# Completing a square for each off-diagonal term: 3 electrons in 3 orbitals of the cyclohexadienyl radical with its C5–H11 bond stretched to 2.55 Å

The cyclohexadienyl radical (C₆H₇, SMILES C1=C[CH]C=CC1, with its heavy atoms numbered from the left), with its C5–H11 bond stretched from 1.08 to 2.55 Å. We keep 3 electrons in 3 localized ROHF/6-31G orbitals of the doublet, and freeze the other 40. Filled in the mean field: 1 = σ(C5–H11). Half filled: 2 = p(C1) − p(C3) + p(C5). Empty: 3 = σ*(C5–H11).

H = Σ h_pq E_pq + ½ Σ (pq|rs) (E_pq E_rs − δ_qr E_ps), where E_pq = a†_p↑ a_q↑ + a†_p↓ a_q↓. It is defined by these rounded integrals, in units of 10 millihartree, with h_pq = h_qp and (pq|rs) = (qp|rs) = (rs|pq). Any others are zero.
h11 = −91, h22 = −63, h33 = −78, h13 = −3
(11|11) = 41, (11|22) = 18, (11|33) = 42, (22|22) = 34, (22|33) = 21, (33|33) = 47
(13|13) = 17
(11|13) = −2, (22|13) = 6, (33|13) = 4

Proved bounds are rounded outwards, the gaps between them come from the printed numbers, and a number after “at most” is rounded up. Means, estimates and other approximate numbers below are rounded one at a time, so a list of them can miss its exact total in the last digit, and one that shows as zero may just be small. The bounds and gains that are used to compare choices come from unrounded coefficients, so a proof with rounded ones can differ from them. Choices that are combined are tuned again together, so their gains do not simply add.

The aim is to bound the lowest energy E with two up and one down electron from below, by using the Cauchy–Schwarz inequality to trade every term that moves electrons for terms that only count them.

## A trial state

H is small enough to diagonalize numerically, so we use the ground state and its energy to choose a short trial state, allowing up to nine configurations and 30 determinants in all. For an upper bound, mix these configurations, where |2↑0⟩ means a†_1↑ a†_1↓ a†_2↑ acting on the vacuum, and so on:
φ1 = |2↑0⟩
φ2 = |0↑2⟩
φ3 = |↑↑↓⟩ − |↓↑↑⟩
The determinant |2↑0⟩ has the energy −2·91 − 63 + 41 + 2·18 = −168. By the Slater–Condon rules, the lower triangle of ⟨φi|H + 168|φj⟩ is
φ1: 0
φ2: 17, 38
φ3: −2, −14, 68
Take ψ = 20 φ1 − 8 φ2 − φ3. Then ⟨ψ|H + 168|ψ⟩ = −3084 and ⟨ψ|ψ⟩ = 466, so E ≤ −168 − 3084/466 ≤ −174.61.

## The terms to pay for

Write a1 = a_1↑ and b1 = a_1↓, x1 = a1†a1 and y1 = b1†b1 for their occupations, x1′ = 1 − x1, and so on. Let D be the part of H that is diagonal in these occupations. Measured from −168, D has the values
|2↑0⟩ 0, |↑↓↑⟩ 0, |20↑⟩ 16, |↓↑↑⟩ 17, |↑↑↓⟩ 17, |↑20⟩ 21, |↑02⟩ 35, |0↑2⟩ 38, |02↑⟩ 40

The amplitude of a single hop can depend on the other occupations. Wherever the hop can act, we can rewrite it by using x + x′ = 1 and the fixed numbers of electrons: the x′ add up to 1 and the y add up to 1. We choose the form whose pieces will be cheapest, which usually means factors that are rarely 1 in ψ:
a3†a1: −3 − 2 y1 + 6 x2 + 6 y2 + 4 y3 becomes y1 + 9 y2 + 7 y3
b3†b1: −3 − 2 x1 + 6 x2 + 6 y2 + 4 x3 becomes 7 x1′ − x2′ + x3′

The rest of H is then Σ t (X + X†), with these terms.

| term | X | t | 2t ⟨X⟩ in ψ |
| --- | --- | --- | --- |
| 1 | a1†b3†b1a3 | 17 | 0.07 |
| 2 | a3†b3†b1a1 | 17 | −11.67 |
| 3 | y1a3†a1 | 1 | 0.09 |
| 4 | y2a3†a1 | 9 | 0.00 |
| 5 | y3a3†a1 | 7 | −0.24 |
| 6 | x1′b3†b1 | 7 | −0.24 |
| 7 | x2′b3†b1 | −1 | 0.00 |
| 8 | x3′b3†b1 | 1 | 0.09 |

## Choosing how to factor each term

If X = ±A†B, and α and β are positive with αβ ≥ t², then
α A†A + β B†B + t (X + X†) = (αA ± tB)†(αA ± tB)/α + (β − t²/α) B†B ≥ 0.
So the term can be traded for −α A†A − β B†B, which is diagonal. In a state where these two have the means p and q, the best ratio is α/β = q/p, and the trade costs 2|t| √(pq). We want the factoring with the smallest pq, among those with at most two fermion operators in each factor. To estimate p and q, use ψ, adding 0.001 to the probability of every determinant, without normalizing again, so that none is free.

Term 1, a1†b3†b1a3:
(b3a1)†(b1a3): ⟨x1y3⟩ ≈ 0.004 and ⟨x3y1⟩ ≈ 0.004, which costs about 0.14
−(b1†a1)†(b3†a3): ⟨x1y1′⟩ ≈ 0.0061 and ⟨x3y3′⟩ ≈ 0.0061, which costs about 0.21
(a3†a1)†(b3†b1): ⟨x1x3′⟩ ≈ 0.8635 and ⟨y1y3′⟩ ≈ 0.8635, which costs about 29.36
(b1†b3)†(a1†a3): ⟨y1′y3⟩ ≈ 0.14248 and ⟨x1′x3⟩ ≈ 0.14248, which costs about 4.84
−(a3†b3)†(a1†b1): ⟨x3′y3⟩ ≈ 0.0031 and ⟨x1′y1⟩ ≈ 0.0031, which costs about 0.11
(a3†b1†)†(a1†b3†): ⟨x3′y1′⟩ ≈ 0.004 and ⟨x1′y3′⟩ ≈ 0.004, which costs about 0.14
Take −(a3†b3)†(a1†b1).

Term 2, a3†b3†b1a1:
(b3a3)†(b1a1): ⟨x3y3⟩ ≈ 0.1393 and ⟨x1y1⟩ ≈ 0.8604, which costs about 11.77
−(b1†a3)†(b3†a1): ⟨x3y1′⟩ ≈ 0.1413 and ⟨x1y3′⟩ ≈ 0.8624, which costs about 11.87
(a1†a3)†(b3†b1): ⟨x1′x3⟩ ≈ 0.1425 and ⟨y1y3′⟩ ≈ 0.8635, which costs about 11.93
(b1†b3)†(a3†a1): ⟨y1′y3⟩ ≈ 0.1425 and ⟨x1x3′⟩ ≈ 0.8635, which costs about 11.93
−(a1†b3)†(a3†b1): ⟨x1′y3⟩ ≈ 0.1383 and ⟨x3′y1⟩ ≈ 0.8594, which costs about 11.72
(a1†b1†)†(a3†b3†): ⟨x1′y1′⟩ ≈ 0.1393 and ⟨x3′y3′⟩ ≈ 0.8604, which costs about 11.77
Take −(a1†b3)†(a3†b1).

Term 3, y1a3†a1:
(b1a3)†(b1a1): ⟨x3y1⟩ ≈ 0.004 and ⟨x1y1⟩ ≈ 0.860, which costs about 0.12
−(a1†b1)†(a3†b1): ⟨x1′y1⟩ ≈ 0.003 and ⟨x3′y1⟩ ≈ 0.859, which costs about 0.10
(y1)†(a3†a1): ⟨y1⟩ ≈ 0.864 and ⟨x1x3′⟩ ≈ 0.864, which costs about 1.73
(a1†a3)†(y1): ⟨x1′x3⟩ ≈ 0.142 and ⟨y1⟩ ≈ 0.864, which costs about 0.70
Take −(a1†b1)†(a3†b1).

Term 5, y3a3†a1:
(b3a3)†(b3a1): ⟨x3y3⟩ ≈ 0.13934 and ⟨x1y3⟩ ≈ 0.00415, which costs about 0.34
−(a1†b3)†(a3†b3): ⟨x1′y3⟩ ≈ 0.1383 and ⟨x3′y3⟩ ≈ 0.0031, which costs about 0.29
(y3)†(a3†a1): ⟨y3⟩ ≈ 0.1425 and ⟨x1x3′⟩ ≈ 0.8635, which costs about 4.91
(a1†a3)†(y3): ⟨x1′x3⟩ ≈ 0.142 and ⟨y3⟩ ≈ 0.142, which costs about 1.99
Take −(a1†b3)†(a3†b3).

## Balancing the squares

Factor the other terms by the same rule. The bound will be the lowest value of what is left of D, so no determinant may be lowered too far. Each proof is tuned with a small margin for rounding and a slight preference for small α and β, which can lower its bound a little. With the ratios that suit ψ, |↓↑↑⟩ would be left at about −62.9. Shifting the ratios numerically, to make the lowest value as high as possible, gives these.

| term | t | X | α A†A | β B†B | slack in ψ |
| --- | --- | --- | --- | --- | --- |
| 1 | 17 | −(a3†b3)†(a1†b1) | 17 x3′y3 | 17 x1′y1 | 0.15 |
| 2 | 17 | −(a1†b3)†(a3†b1) | 33.9 x1′y3 | 8.53 x3′y1 | 0.30 |
| 3 | 1 | −(a1†b1)†(a3†b1) | 2 x1′y1 | 0.5 x3′y1 | 0.52 |
| 4 | 9 | −(a1†b2)†(a3†b2) | 9 x1′y2 | 9 x3′y2 | 0.00 |
| 5 | 7 | −(a1†b3)†(a3†b3) | 6.7 x1′y3 | 7.32 x3′y3 | 0.70 |
| 6 | 7 | (a1†b3)†(a1†b1) | 6.7 x1′y3 | 7.32 x1′y1 | 0.70 |
| 7 | −1 | (a2†b3)†(a2†b1) | x2′y3 | x2′y1 | 0.00 |
| 8 | 1 | (a3†b3)†(a3†b1) | 2 x3′y3 | 0.5 x3′y1 | 0.52 |

What is left of D is
|2↑0⟩ −9.53, |↑↓↑⟩ 0, |20↑⟩ 15, |↓↑↑⟩ −9.32, |↑↑↓⟩ −9.32, |↑20⟩ 12, |↑02⟩ 34, |0↑2⟩ −9.3, |02↑⟩ 31
Its lowest value gives E ≥ −168 − 9.53 = −177.53. That is at most 2.92 below the upper bound. The slacks in the table account for 2.89, and determinants that are left above the lowest for 0.03.

## Looking for better squares

No ratios can do much better with these squares, because they can't rule out a mixture of determinants with about these probabilities, in which the terms lower the energy by as much as the squares allow:
|2↑0⟩ 0.587, |↓↑↑⟩ 0.133, |↑↑↓⟩ 0.133, |0↑2⟩ 0.146
These are rounded, and any under 0.000001 are left out, so they may not add up to exactly 1.

A new square can help only if it rules that mixture out.
- Another factoring can help only if its pq is smaller for the mixture.
- Putting 1 = a†a + aa† between A† and B, for any spin orbital, gives factors with one more fermion operator, which lower fewer determinants.
- A square of two products lets its term lower the energy, whatever its sign in ψ. If the term doesn't really lower the energy, add a third product that cancels the other two on ψ. Its cross terms change other terms' coefficients.

For each term, we scan all the other factorings, and all the ways to insert 1 just once in its present factoring, to find which cost least for the mixture. We also scan the terms' factors for a third product that cancels well. The candidates are the most promising few of each kind, judged by their costs and by the terms' signs in ψ.

With the best unrounded ratios, the squares so far give about −177.43. Here are the candidates that the scan picks, with costs from the unrounded probabilities, and each with the rise from that when all the ratios are balanced again (computed, not proved).
1. Factor some of term 1 as (b3a1)†(b1a3). Its cost for the mixture goes from 4.53 to 4.53. Rise: 0.00.
2. Square a3†b3 − a1†b1 − 0.25 a1†b3 for term 1. That term's full cost for the mixture is 4.53, and it contributes 0.07 in ψ. Rise: 1.80.
3. Factor some of term 2 as (b3a3)†(b1a1). Its cost for the mixture goes from 9.96 to 9.96. Rise: 0.00.
4. Square a1†b3 − a3†b3 − 0.35 a3†b1 for term 5. That term's full cost for the mixture is 1.95, and it contributes −0.24 in ψ. Rise: 0.92.
5. Square a1†b3 + a1†b1 − 0.35 a3†b1 for term 6. That term's full cost for the mixture is 1.95, and it contributes −0.24 in ψ. Rise: 0.92.
We add them in turn, largest rise first, and keep up to four that each gain more than 0.03 plus 6% of the gap to the upper bound, both alone and on top of those already kept. If together they close less than 15% of that gap, we keep none.
Take candidates 2, 4 and 5, for a bound of about −174.63.

We scan again, and try four candidates, but none raises the bound by as much as 0.01 (computed, not proved).

## The improved proof

With |A|² = A†A, subtract
15.7|a3†b3 − a1†b1 − 0.25 a1†b3|², which takes 15.7 x3′y3 + 15.7 x1′y1 + 0.98125 x1′y3 from D
2.9|a1†b3 − a3†b3 − 0.35 a3†b1|², which takes 2.9 x1′y3 + 2.9 x3′y3 + 0.35525 x3′y1 from D
2.9|a1†b3 + a1†b1 − 0.35 a3†b1|², which takes 2.9 x1′y3 + 2.9 x1′y1 + 0.35525 x3′y1 from D
That leaves t = 1.3 for term 1, t = 14.97 for term 2, t = −0.015 for term 3, t = 0.175 for term 5, t = 0.175 for term 6 and t = −0.015 for term 8.

| term | t | X | α A†A | β B†B | slack in ψ |
| --- | --- | --- | --- | --- | --- |
| 1 | 1.3 | −(a3†b3)†(a1†b1) | 1.3 x3′y3 | 1.3 x1′y1 | 0.01 |
| 2 | 14.97 | −(a1†b3)†(a3†b1) | 37.7 x1′y3 | 5.95 x3′y1 | 0.01 |
| 3 | −0.015 | −(a1†b1)†(a3†b1) | 0.65 x1′y1 | 0.01 x3′y1 | 0.01 |
| 4 | 9 | −(a1†b2)†(a3†b2) | 9 x1′y2 | 9 x3′y2 | 0.00 |
| 5 | 0.175 | −(a1†b3)†(a3†b3) | 0.02 x1′y3 | 3 x3′y3 | 0.00 |
| 6 | 0.175 | (a1†b3)†(a1†b1) | 0.02 x1′y3 | 3 x1′y1 | 0.00 |
| 7 | −1 | (a2†b3)†(a2†b1) | x2′y3 | x2′y1 | 0.00 |
| 8 | −0.015 | (a3†b3)†(a3†b1) | 0.65 x3′y3 | 0.01 x3′y1 | 0.01 |

What is left of D is
|2↑0⟩ −6.6805, |↑↓↑⟩ 0, |20↑⟩ 15, |↓↑↑⟩ −6.55, |↑↑↓⟩ −6.55, |↑20⟩ 12, |↑02⟩ 34, |0↑2⟩ −6.52125, |02↑⟩ 31
Its lowest value gives E ≥ −168 − 6.6805 = −174.6805. That is at most 0.08 below the upper bound. The slacks in the table account for 0.04, the squares of three products for 0.00, and determinants that are left above the lowest for 0.02. Rounding accounts for the remaining 0.02.

## Result

So, rounding outwards, −174.69 ≤ E ≤ −174.61 is proved for this Hamiltonian. The window is 0.08 wide (about 0.80 millihartree), against the 6.61 by which the upper bound lies below the lowest determinant. Diagonalizing in floating point gives E ≈ −174.62, which isn't part of the proof.

# The same method for the π electrons of the molecule N=CO

The molecule CH₃NO (SMILES N=CO). Bond lengths in Å: N–C 1.25. We keep 4 electrons in 3 atom-centred combinations of RHF/def2-SVP orbitals, and freeze the other 20. They are 1 = p(N), 2 = p(C), 3 = p(O).

H = Σ h_pq E_pq + ½ Σ (pq|rs) (E_pq E_rs − δ_qr E_ps), where E_pq = a†_p↑ a_q↑ + a†_p↓ a_q↓. It is defined by these rounded integrals, in units of 10 millihartree, with h_pq = h_qp and (pq|rs) = (qp|rs) = (rs|pq). Any others are zero.
h11 = −136, h22 = −142, h33 = −180, h12 = −15, h13 = 1, h23 = −13
(11|11) = 71, (11|22) = 36, (11|33) = 23, (22|22) = 64, (22|33) = 35, (33|33) = 79
(12|12) = 1
(11|12) = −1, (11|13) = 1, (11|23) = −1, (22|12) = −1, (33|12) = −1, (33|13) = 1, (33|23) = −1

The aim is to bound the lowest energy E with two up and two down electrons from below, by using the Cauchy–Schwarz inequality to trade every term that moves electrons for terms that only count them.

## A trial state

H is small enough to diagonalize numerically, so we use the ground state and its energy to choose a short trial state, allowing up to nine configurations and 30 determinants in all. For an upper bound, mix these configurations, where |↑↓2⟩ means a†_1↑ a†_2↓ a†_3↑ a†_3↓ acting on the vacuum, and so on:
φ1 = |↑↓2⟩ − |↓↑2⟩
φ2 = |202⟩
φ3 = |022⟩
φ4 = |2↑↓⟩ − |2↓↑⟩
φ5 = |↑2↓⟩ − |↓2↑⟩
φ6 = |220⟩
The determinant |↑↓2⟩ has the energy −136 − 142 − 2·180 + 79 + 36 + 2·23 + 2·35 = −407. By the Slater–Condon rules, the lower triangle of ⟨φi|H + 407|φj⟩ is
φ1: 2
φ2: −36, 17
φ3: −36, 1, 46
φ4: −6, −32, 0, 72
φ5: 30, 0, 4, 36, 70
φ6: 0, 0, 0, −30, 4, 128
Take ψ = 50 φ1 + 49 φ2 + 23 φ3 + 19 φ4 − 17 φ5 + 4 φ6. Then ⟨ψ|H + 407|ψ⟩ = −291997 and ⟨ψ|ψ⟩ = 9246, so E ≤ −407 − 291997/9246 ≤ −438.58.

## The terms to pay for

The ground state can be taken even or odd under reversing all spins. Then a term and its mirror image have the same mean, so we add their coefficients, and we average over each determinant and its mirror image. Measured from −407, D has the values
|↑↓2⟩ 0, |202⟩ 17, |↑2↓⟩ 35, |2↑↓⟩ 36, |022⟩ 46, |220⟩ 128

The amplitude of a single hop can depend on the other occupations. Wherever the hop can act, we can rewrite it by using x + x′ = 1 and the fixed numbers of electrons: the x′ add up to 1 and the y′ add up to 1. We choose the form whose pieces will be cheapest, which usually means factors that are rarely 1 in ψ:
a2†a1: −30 − 2 y1 − 2 y2 − 2 x3 − 2 y3 becomes −36 y1′ − 36 y2′ − 36 y3′
a3†a1: 2 + 2 y1 + 2 y3 becomes 4 y1′ + 6 y2′ + 4 y3′
a3†a2: −26 − 2 x1 − 2 y1 − 2 y3 becomes −30 y1′ − 32 y2′ − 30 y3′

The rest of H is then Σ t (X + X†), with these terms.

| term | X | t | 2t ⟨X⟩ in ψ |
| --- | --- | --- | --- |
| 1 | a1†b2†b1a2 | 1 | 0.54 |
| 2 | a2†b2†b1a1 | 1 | 0.24 |
| 3 | y1′a2†a1 | −36 | −8.96 |
| 4 | y2′a2†a1 | −36 | −19.08 |
| 5 | y3′a2†a1 | −36 | −2.52 |
| 6 | y1′a3†a1 | 4 | −0.34 |
| 7 | y2′a3†a1 | 6 | −1.23 |
| 8 | y3′a3†a1 | 4 | −0.06 |
| 9 | y1′a3†a2 | −30 | −5.52 |
| 10 | y2′a3†a2 | −32 | −6.44 |
| 11 | y3′a3†a2 | −30 | −0.49 |

## Choosing how to factor each term

Term 1, a1†b2†b1a2:
(b2a1)†(b1a2): ⟨x1y2⟩ ≈ 0.346 and ⟨x2y1⟩ ≈ 0.346, which costs about 0.69
−(b1†a1)†(b2†a2): ⟨x1y1′⟩ ≈ 0.30364 and ⟨x2y2′⟩ ≈ 0.31143, which costs about 0.62
(a2†a1)†(b2†b1): ⟨x1x2′⟩ ≈ 0.572 and ⟨y1y2′⟩ ≈ 0.572, which costs about 1.14
(b1†b2)†(a1†a2): ⟨y1′y2⟩ ≈ 0.362 and ⟨x1′x2⟩ ≈ 0.362, which costs about 0.72
−(a2†b2)†(a1†b1): ⟨x2′y2⟩ ≈ 0.31143 and ⟨x1′y1⟩ ≈ 0.30364, which costs about 0.62
(a2†b1†)†(a1†b2†): ⟨x2′y1′⟩ ≈ 0.271 and ⟨x1′y2′⟩ ≈ 0.271, which costs about 0.54
Take (a2†b1†)†(a1†b2†).

Term 3, y1′a2†a1:
(b1†a2)†(b1†a1): ⟨x2y1′⟩ ≈ 0.0905 and ⟨x1y1′⟩ ≈ 0.3036, which costs about 11.93
−(a1†b1†)†(a2†b1†): ⟨x1′y1′⟩ ≈ 0.0582 and ⟨x2′y1′⟩ ≈ 0.2714, which costs about 9.05
(y1′)†(a2†a1): ⟨y1′⟩ ≈ 0.362 and ⟨x1x2′⟩ ≈ 0.572, which costs about 32.76
(a1†a2)†(y1′): ⟨x1′x2⟩ ≈ 0.36186 and ⟨y1′⟩ ≈ 0.36186, which costs about 26.05
Take −(a1†b1†)†(a2†b1†).

Term 4, y2′a2†a1:
(b2†a2)†(b2†a1): ⟨x2y2′⟩ ≈ 0.311 and ⟨x1y2′⟩ ≈ 0.301, which costs about 22.03
−(a1†b2†)†(a2†b2†): ⟨x1′y2′⟩ ≈ 0.271 and ⟨x2′y2′⟩ ≈ 0.261, which costs about 19.15
(y2′)†(a2†a1): ⟨y2′⟩ ≈ 0.5721 and ⟨x1x2′⟩ ≈ 0.5721, which costs about 41.19
(a1†a2)†(y2′): ⟨x1′x2⟩ ≈ 0.362 and ⟨y2′⟩ ≈ 0.572, which costs about 32.76
Take −(a1†b2†)†(a2†b2†).

Term 5, y3′a2†a1:
(b3†a2)†(b3†a1): ⟨x2y3′⟩ ≈ 0.035 and ⟨x1y3′⟩ ≈ 0.043, which costs about 2.79
−(a1†b3†)†(a2†b3†): ⟨x1′y3′⟩ ≈ 0.0323 and ⟨x2′y3′⟩ ≈ 0.0400, which costs about 2.59
(y3′)†(a2†a1): ⟨y3′⟩ ≈ 0.07503 and ⟨x1x2′⟩ ≈ 0.57211, which costs about 14.92
(a1†a2)†(y3′): ⟨x1′x2⟩ ≈ 0.362 and ⟨y3′⟩ ≈ 0.075, which costs about 11.86
Take −(a1†b3†)†(a2†b3†).

Term 9, y1′a3†a2:
(b1†a3)†(b1†a2): ⟨x3y1′⟩ ≈ 0.3296 and ⟨x2y1′⟩ ≈ 0.0905, which costs about 10.36
−(a2†b1†)†(a3†b1†): ⟨x2′y1′⟩ ≈ 0.27139 and ⟨x3′y1′⟩ ≈ 0.03226, which costs about 5.61
(y1′)†(a3†a2): ⟨y1′⟩ ≈ 0.362 and ⟨x2x3′⟩ ≈ 0.075, which costs about 9.89
(a2†a3)†(y1′): ⟨x2′x3⟩ ≈ 0.572 and ⟨y1′⟩ ≈ 0.362, which costs about 27.30
Take −(a2†b1†)†(a3†b1†).

## Balancing the squares

Factor the other terms by the same rule. With the ratios that suit ψ, |022⟩ would be left at about −36.8. Shifting the ratios numerically, to make the lowest value as high as possible, gives these.

| term | t | X | α A†A | β B†B | slack in ψ |
| --- | --- | --- | --- | --- | --- |
| 1 | 1 | (a2†b1†)†(a1†b2†) | x2′y1′ | x1′y2′ | 1.08 |
| 2 | 1 | (a1†b1†)†(a2†b2†) | 1.9 x1′y1′ | 0.53 x2′y2′ | 0.49 |
| 3 | −36 | −(a1†b1†)†(a2†b1†) | 74.3 x1′y1′ | 17.45 x2′y1′ | 0.01 |
| 4 | −36 | −(a1†b2†)†(a2†b2†) | 34.75 x1′y2′ | 37.3 x2′y2′ | 0.00 |
| 5 | −36 | −(a1†b3†)†(a2†b3†) | 39.8 x1′y3′ | 32.57 x2′y3′ | 0.00 |
| 6 | 4 | −(a1†b1†)†(a3†b1†) | 2.77 x1′y1′ | 5.78 x3′y1′ | 0.00 |
| 7 | 6 | −(a1†b2†)†(a3†b2†) | 2.24 x1′y2′ | 16.1 x3′y2′ | 0.00 |
| 8 | 4 | −(a1†b3†)†(a3†b3†) | 0.94 x1′y3′ | 17.2 x3′y3′ | 0.00 |
| 9 | −30 | −(a2†b1†)†(a3†b1†) | 10.05 x2′y1′ | 89.6 x3′y1′ | 0.00 |
| 10 | −32 | −(a2†b2†)†(a3†b2†) | 12.31 x2′y2′ | 83.2 x3′y2′ | 0.00 |
| 11 | −30 | −(a2†b3†)†(a3†b3†) | 6.3 x2′y3′ | 143 x3′y3′ | 0.00 |

What is left of D is
|↑↓2⟩ −33.245, |202⟩ −33.14, |↑2↓⟩ −33.06, |2↑↓⟩ −33.085, |022⟩ −32.97, |220⟩ −32.2
Its lowest value gives E ≥ −407 − 33.245 = −440.245. That is at most 1.67 below the upper bound. The slacks in the table account for 1.58, and determinants that are left above the lowest for 0.07. Rounding accounts for the remaining 0.02.

## Looking for better squares

No ratios can do much better with these squares, because they can't rule out a mixture of determinants with about these probabilities, each including its mirror image, in which the terms lower the energy by as much as the squares allow:
|↑↓2⟩ 0.546, |202⟩ 0.253, |↑2↓⟩ 0.061, |2↑↓⟩ 0.075, |022⟩ 0.064, |220⟩ 0.0016
These are rounded, and any under 0.000001 are left out, so they may not add up to exactly 1.

With the best unrounded ratios, the squares so far give about −440.17. Here are the candidates that the scan picks, with costs from the unrounded probabilities, and each with the rise from that when all the ratios are balanced again (computed, not proved).
1. Factor some of term 1 as −(b1†a1)†(b2†a2). Its cost for the mixture goes from 0.55 to 0.61. Rise: 0.00.
2. Factor some of term 2 as −(b1†a2)†(b2†a1). Its cost for the mixture goes from 0.25 to 0.33. Rise: 0.00.
3. Square a1†b1† + a2†b1† − 0.54 a1†b2† for term 3. That term's full cost for the mixture is 9.50, and it contributes −8.96 in ψ. Rise: 0.00.
4. Square a1†b2† + a2†b2† + 0.04 a1†b1† for term 4. That term's full cost for the mixture is 18.92, and it contributes −19.08 in ψ. Rise: 0.49.
5. Square a2†b2† + a3†b2† + 0.6 a1†b2† for term 10. That term's full cost for the mixture is 6.22, and it contributes −6.44 in ψ. Rise: 0.00.
Take candidate 4, for a bound of about −439.68.

We scan again, and try five candidates, but none raises the bound by as much as 0.01 (computed, not proved).

## The improved proof

With |A|² = A†A, subtract
25|a1†b2† + a2†b2† + 0.04 a1†b1†|², which takes 25 x1′y2′ + 25 x2′y2′ + 0.04 x1′y1′ from D
That leaves t = 0 for term 2, t = −35 for term 3 and t = −11 for term 4.

| term | t | X | α A†A | β B†B | slack in ψ |
| --- | --- | --- | --- | --- | --- |
| 1 | 1 | (a2†b1†)†(a1†b2†) | x2′y1′ | x1′y2′ | 1.08 |
| 3 | −35 | −(a1†b1†)†(a2†b1†) | 75.6 x1′y1′ | 16.21 x2′y1′ | 0.00 |
| 4 | −11 | −(a1†b2†)†(a2†b2†) | 10.09 x1′y2′ | 12 x2′y2′ | 0.01 |
| 5 | −36 | −(a1†b3†)†(a2†b3†) | 38.9 x1′y3′ | 33.32 x2′y3′ | 0.00 |
| 6 | 4 | −(a1†b1†)†(a3†b1†) | 2.89 x1′y1′ | 5.54 x3′y1′ | 0.00 |
| 7 | 6 | −(a1†b2†)†(a3†b2†) | 2.17 x1′y2′ | 16.6 x3′y2′ | 0.00 |
| 8 | 4 | −(a1†b3†)†(a3†b3†) | 0.92 x1′y3′ | 17.5 x3′y3′ | 0.00 |
| 9 | −30 | −(a2†b1†)†(a3†b1†) | 10.03 x2′y1′ | 89.8 x3′y1′ | 0.00 |
| 10 | −32 | −(a2†b2†)†(a3†b2†) | 12.65 x2′y2′ | 81 x3′y2′ | 0.00 |
| 11 | −30 | −(a2†b3†)†(a3†b3†) | 6.34 x2′y3′ | 142 x3′y3′ | 0.00 |

What is left of D is
|↑↓2⟩ −32.75, |202⟩ −32.65, |↑2↓⟩ −32.58, |2↑↓⟩ −32.63, |022⟩ −32.53, |220⟩ −31.5
Its lowest value gives E ≥ −407 − 32.75 = −439.75. That is at most 1.17 below the upper bound. The slacks in the table account for 1.09, the squares of three products for 0.00, and determinants that are left above the lowest for 0.06. Rounding accounts for the remaining 0.02.

## Result

So −439.75 ≤ E ≤ −438.58 is proved for this Hamiltonian. The window is 1.17 wide (about 12 millihartree), against the 31.58 by which the upper bound lies below the lowest determinant. Diagonalizing in floating point gives E ≈ −438.59, which isn't part of the proof.